Confining the equilibrium size of ¹Σg⁺ in two electrons on four charges 2/3 (line)

Two electrons move in the continuum around fixed point charges: X(1), X(2), X(3) and X(4) lie on a line in that order, with spacing R. In atomic units Ĥ = h₁ + h₂ + 1/r₁₂ + C/R, with h = −∇²/2 − (2/3)/r_X(1) − (2/3)/r_X(2) − (2/3)/r_X(3) − (2/3)/r_X(4). Here C/R is the centres' exact repulsion, so C is 3·(4/9)/1 + 2·(4/9)/2 + (4/9)/3 ≈ 1.926. The point group is D∞h, of whose rotations about the z axis only multiples of 45° are used to sort the states. E(R) is the lowest level in ¹Σg⁺ (totally symmetric). Where is its minimum, with the shape held fixed?

Bounds are rounded outwards (lower ones down, upper ones up), C is rounded down in the bound for small R, and each chord's constant term comes from its rounded slope. Gaps and percentages come from the printed numbers, and the gaps are rounded up.

At each size, h is replaced by certified lower bounds on its levels, and 1/r₁₂ by the smaller (Q r₁₂ Q)⁻¹ on a set Q of orbital pairs. That is Bazley's lower bound on E, and it also gives a ρ below the next level. A normalized ψ of K correlated Gaussians gives the upper bound λ, with residual r = (Ĥ − λ)ψ. For a shift c that makes Ĥ + c positive, (Ĥ − E)(Ĥ − ρ)/(Ĥ + c) ≥ 0. This weighted form of Temple's inequality puts E within the gap μ(ρ + c)/(ρ − λ) of λ, for a certified μ ≥ ⟨r|(Ĥ + c)⁻¹|r⟩, rounded up far enough to cover the rounding of λ. An uncertified scan with a small basis locates the well and guides the choice of sizes. At R = 1.72, where ρ = −0.349 and c = 2.151:

K | λ | weighted gap
8 | −0.7387 | 0.0117·1.802/0.3897 ≤ 0.0542
16 | −0.7425 | 0.00304·1.802/0.3935 ≤ 0.0140
32 | −0.74352 | 0.000438·1.802/0.39452 ≤ 0.00201
64 | −0.743676 | 4.67×10⁻⁵·1.802/0.394676 ≤ 0.000214
128 | −0.7436919 | 3.65×10⁻⁶·1.802/0.3946919 ≤ 0.0000167
256 | −0.74369312 | 4.69×10⁻⁷·1.802/0.39469312 ≤ 0.00000215

The well's lowest upper bound is U = −0.74369312, at R = 1.72. Other sizes, each with its own c, can do with fewer Gaussians where they lie well above that:

R | Bazley | ρ | K | λ | weighted gap | best lower bound L | seconds
0.9 | −0.5707 | 0.165 | 16 | −0.54725 | 0.00208·3.126/0.71225 ≤ 0.00913 | −0.55638 | 7.4
1.45 | −0.7480 | −0.239 | 64 | −0.734043 | 3.61×10⁻⁵·2.313/0.495043 ≤ 0.000169 | −0.734212 | 13
1.64 | −0.7547 | −0.320 | 128 | −0.7430330 | 3.65×10⁻⁶·1.876/0.4230330 ≤ 0.0000162 | −0.7430492 | 26
1.697 | −0.7546 | −0.341 | 256 | −0.74364939 | 4.34×10⁻⁷·1.815/0.40264939 ≤ 0.00000196 | −0.74365135 | 65
1.711 | −0.7545 | −0.345 | 256 | −0.74368905 | 4.38×10⁻⁷·1.82/0.39868905 ≤ 0.00000200 | −0.74369105 | 61
1.72 | −0.7545 | −0.349 | 256 | −0.74369312 | 4.69×10⁻⁷·1.802/0.39469312 ≤ 0.00000215 | −0.74369527 | 62
1.724 | −0.7544 | −0.349 | 256 | −0.74368971 | 4.37×10⁻⁷·1.804/0.39468971 ≤ 0.00000200 | −0.74369171 | 73
1.736 | −0.7547 | −0.420 | 256 | −0.74366058 | 5.06×10⁻⁷·1.721/0.32366058 ≤ 0.00000270 | −0.74366328 | 70
1.785 | −0.7532 | −0.369 | 128 | −0.7432651 | 4.54×10⁻⁶·1.763/0.3742651 ≤ 0.0000214 | −0.7432865 | 21
1.95 | −0.7475 | −0.410 | 64 | −0.739304 | 5.44×10⁻⁵·1.653/0.329304 ≤ 0.000274 | −0.739578 | 11
2.6 | −0.7104 | −0.491 | 32 | −0.70547 | 0.000555·1.399/0.21447 ≤ 0.00363 | −0.70910 | 6.7
5.5 | −0.5691 | −0.501 | 8 | −0.5615 | 0.0117·1.279/0.0605 ≤ 0.2474 | −0.5691 | 5.0
12 | −0.4860 | −0.482 | 8 | −0.4790 | no bound | −0.4860 | 5.8

Scaling lengths by R turns R²Ĥ into a kinetic energy plus R times a fixed potential, so R²E is concave and lies above its chords. Between sizes a and b, R²(E − U) is therefore at least its own chord less |U|(R − a)(b − R). Give each size with L > U the reach w = R√((L − U)/|U|), rounded down. By Cauchy–Schwarz, E stays above U between two sizes whose reaches add up to more than the step between them:

R | L − U | w | w + next w, against the step
0.9 | 0.18731312 | 0.451 | 0.614 > 0.55
1.45 | 0.00948112 | 0.163 | 0.2112 > 0.19
1.64 | 0.00064392 | 0.0482 | 0.0609 > 0.057
1.697 | 0.00004177 | 0.0127 | 0.01555 > 0.014
1.711 | 0.00000207 | 0.00285 | —
1.72 | −0.00000215 | no reach | —
1.724 | 0.00000141 | 0.00237 | 0.01327 > 0.012
1.736 | 0.00002984 | 0.0109 | 0.0526 > 0.049
1.785 | 0.00040662 | 0.0417 | 0.1867 > 0.165
1.95 | 0.00411512 | 0.145 | 0.705 > 0.65
2.6 | 0.03459312 | 0.56 | 3.22 > 2.9
5.5 | 0.17459312 | 2.66 | 9.72 > 6.5
12 | 0.25769312 | 7.06 | —

For small R, uniting the centres and dropping the electrons' repulsion (1s², charge 8/3) gives E ≥ −64/9 + 1.9259/R, which is at least 2.51 up to R = 0.2. Its reach there is 0.418, and 0.869 > 0.7 joins it to R = 0.9. For large R, the lowest level of h is above −0.3621 at R = 12 and never falls on stretching (Lieb and Simon), so from there on E ≥ −0.7242 > U. Over all R, then, E is lowest between R = 1.711 and 1.724 (±0.38%). The chords there, rounded down to R²E ≥ 2.19099670 − 2.55299116R and 2.20071491 − 2.55864128R, keep E above −0.7436986 and −0.7436953, so that minimum is in [−0.7436986, −0.74369312]. The minimum is between 0.29924867 and 0.2992542 below separated centres with one 1s electron on a charge 2/3 and one 1s electron on another charge 2/3 (−2/9 − 2/9 = −4/9), a depth known to ±0.00092%. Other ways of breaking up, or of changing shape, may lie lower. Bazley's bounds alone first exceed U at R = 0.9 and 2.6, going outwards.